Ground-state bootstrap of a ring of quartic oscillators with one diagonal

On the whole of ℝ⁴, with ħ = 1, H = ½(p_x² + p_y² + p_z² + p_w²) + V and
  V = 0.5(x⁴ + y⁴ + z⁴ + w⁴) + 0.5(x²w² + x²y² + x²z² + y²z² + z²w²).
Bound the ground energy E₀ on both sides.

Bounds, including derived ones, are rounded outwards (lower ones down, upper ones up). Widths and growth factors come from the printed numbers, and keep two significant digits.

Expanded, V = 0.5x⁴ + 0.5x²y² + 0.5x²z² + 0.5x²w² + 0.5y⁴ + 0.5y²z² + 0.5z⁴ + 0.5z²w² + 0.5w⁴. The ground state is invariant under w → −w, z → −z, y → −y, x → −x, (y, w) → (w, y) and (x, z) → (z, x). The partial derivatives of V are
  V_x = 2x³ + xy² + xz² + xw²
  V_y = x²y + 2y³ + yz²
  V_z = x²z + y²z + 2z³ + zw²
  V_w = x²w + z²w + 2w³
Stationarity, ⟨[H, O]⟩ = 0, gives
  O = xp_x: ⟨p_x²⟩ = 2⟨x⁴⟩ + ⟨x²y²⟩ + ⟨x²z²⟩ + ⟨x²w²⟩
  O = yp_y: ⟨p_y²⟩ = ⟨x²y²⟩ + 2⟨y⁴⟩ + ⟨y²z²⟩
So E₀ = ⟨ε⟩, with ε = 1.5x⁴ + 1.5x²y² + 1.5x²z² + 1.5x²w² + 1.5y⁴ + 1.5y²z² + 1.5z⁴ + 1.5z²w² + 1.5w⁴.

Every state has ⟨O†O⟩ ≥ 0, and the ground state also has ⟨O†[H, O]⟩ ≥ 0, as O cannot lower its energy. For O = ∂_x + W, with a polynomial W, these are ⟨P⟩ ≥ 0 and ⟨N⟩ ≥ 0, where
  P = xV_x + W² − W_x, N = ½V_xx − 2WV_x + 0.5|∇W|², and likewise in the other variables.

From below:
  O = ∂_x + 1.4x: P₁ = 2x⁴ + x²y² + x²z² + x²w² + 1.96x² − 1.4
  O = ∂_y + 1.2y: P₂ = x²y² + 2y⁴ + y²z² + 1.44y² − 1.2
  O = ∂_z + 1.4z: P₃ = x²z² + y²z² + 2z⁴ + z²w² + 1.96z² − 1.4
  O = ∂_w + 1.2w: P₄ = x²w² + z²w² + 2w⁴ + 1.44w² − 1.2
  ε − 0.5P₁ − 0.5P₂ − 0.5P₃ − 0.5P₄ = 0.5x⁴ + 0.5x²y² + 0.5x²z² + 0.5x²w² + 0.5y⁴ + 0.5y²z² + 0.5z⁴ + 0.5z²w² + 0.5w⁴ − 0.98x² − 0.72y² − 0.98z² − 0.72w² + 2.6
This equals 1.93 + vᵀGv, where the positive pivots of G's Gaussian elimination show that it is a sum of squares:
  v = (w², z², y², x², 1), G = [0.5, 0.25, 0, 0.25, −0.36; 0.25, 0.5, 0.25, 0.25, −0.49; 0, 0.25, 0.5, 0.25, −0.36; 0.25, 0.25, 0.25, 0.5, −0.49; −0.36, −0.49, −0.36, −0.49, 0.67], pivots ≈ 0.50, 0.38, 0.33, 0.25, 0.016
Hence E₀ ≥ 1.93.

From above:
  O = ∂_x + 2x: N₅ = −8x⁴ − 4x²y² − 4x²z² − 4x²w² + 3x² + 0.5y² + 0.5z² + 0.5w² + 2
  O = ∂_y + 2y: N₆ = −4x²y² − 8y⁴ − 4y²z² + 0.5x² + 3y² + 0.5z² + 2
  O = ∂_z + 2z: N₇ = −4x²z² − 4y²z² − 8z⁴ − 4z²w² + 0.5x² + 0.5y² + 3z² + 0.5w² + 2
  O = ∂_w + 2w: N₈ = −4x²w² − 4z²w² − 8w⁴ + 0.5x² + 0.5z² + 3w² + 2
  −ε − 0.25N₅ − 0.26N₆ − 0.25N₇ − 0.26N₈ = 0.5x⁴ + 0.54x²y² + 0.5x²z² + 0.54x²w² + 0.58y⁴ + 0.54y²z² + 0.5z⁴ + 0.54z²w² + 0.58w⁴ − 1.135x² − 1.03y² − 1.135z² − 1.03w² − 2.04
This equals −3.04 + vᵀGv:
  v = (w², z², y², x², 1), G = [0.58, 0.27, 0, 0.27, −0.515; 0.27, 0.5, 0.27, 0.25, −0.5675; 0, 0.27, 0.58, 0.27, −0.515; 0.27, 0.25, 0.27, 0.5, −0.5675; −0.515, −0.5675, −0.515, −0.5675, 1], pivots ≈ 0.58, 0.37, 0.39, 0.25, 0.023
Hence E₀ ≤ 3.04.

Give weight 1 to x, y, z and w and weight 2 to each momentum. Both conditions, for all O up to a total weight, and stationarity, for products of two such O, form a semidefinite program in the moments. Its least and greatest ⟨H⟩ bound E₀, and its duals are checked exactly. The width between the bounds is relative to the zero-point energy, E₀ − min V ≈ 2.40.

constraints | free moments | lower | upper | width | seconds
⟨V⟩ with position moments only | 7 | 0 | none | — | 0.04
weight 2, without ⟨O†[H, O]⟩ ≥ 0 | 7 | 1.96 | none | — | 0.09
weight 2 (19 operators) | 7 | 1.96 | 3.02 | 0.44 | 0.1
weight 3 (55 operators) | 18 | 2.3947 | 2.449 | 0.023 | 0.4
weight 4 (140 operators) | 39 | 2.398198 | 2.39888 | 2.8×10⁻⁴ | 2
weight 5 (316 operators) | 79 | 2.39821832 | 2.39821904 | 3.0×10⁻⁷ | 5

Trial states give E₀ ≤ 2.4033 (Hartree product) and E₀ ≤ 2.39821853 (15 oscillator states a variable). The bootstrap's upper bound passes the first at weight 4.

With constraints left out at weight 4, each bound's distance from the opposite end of the best interval, [2.39821832, 2.39821853], grows by the factor in brackets:

restriction | lower | upper
no product of two momenta | 2.39806 (×7.7) | 2.39889 (×1.0)
no O above weight 2 mixes three variables | 2.398194 (×1.2) | 2.39898 (×1.2)
⟨O†[H, O]⟩ ≥ 0 only to weight 3, stationarity kept | 2.3947 (×170) | 2.449 (×77)
⟨O†O⟩ only to weight 3 | 2.3951 (×150) | 2.410 (×18)
no O of weight 4 acts on y or w | 2.3960 (×110) | 2.432 (×51)

The same constraints bound other means. The further columns are uncertified.

mean of | certified at weight 4 | a loose optimum at weight 2, without ⟨O†[H, O]⟩ ≥ 0 | Hartree product state
x² | [0.30906, 0.30952] | 0.36 | 0.31
y² | [0.32542, 0.32603] | 0.40 | 0.32
x²y² | [0.09660, 0.09703] | 0.15 | 0.100
y²w² | [0.10606, 0.10684] | 0.16 | 0.11
x⁴ | [0.26644, 0.26702] | 0.13 | 0.26
p_x² | [0.81912, 0.81951] | 0.69 | 0.82

The covariance of x² and y² is in [−0.00432, −0.00354], so they are anticorrelated. O = y − 0.03x²y − 0.06y³ − 0.03yz² has zero mean, ⟨O[H, O]⟩ ≤ 0.4294 and ⟨O²⟩ ≥ 0.2808, so E₁ − E₀ ≤ 1.530 (diagonalization gives 1.525). The variance of y is at least 0.325, so the dipole sum rule makes its polarizability at least 4 × 0.325² ≥ 0.422.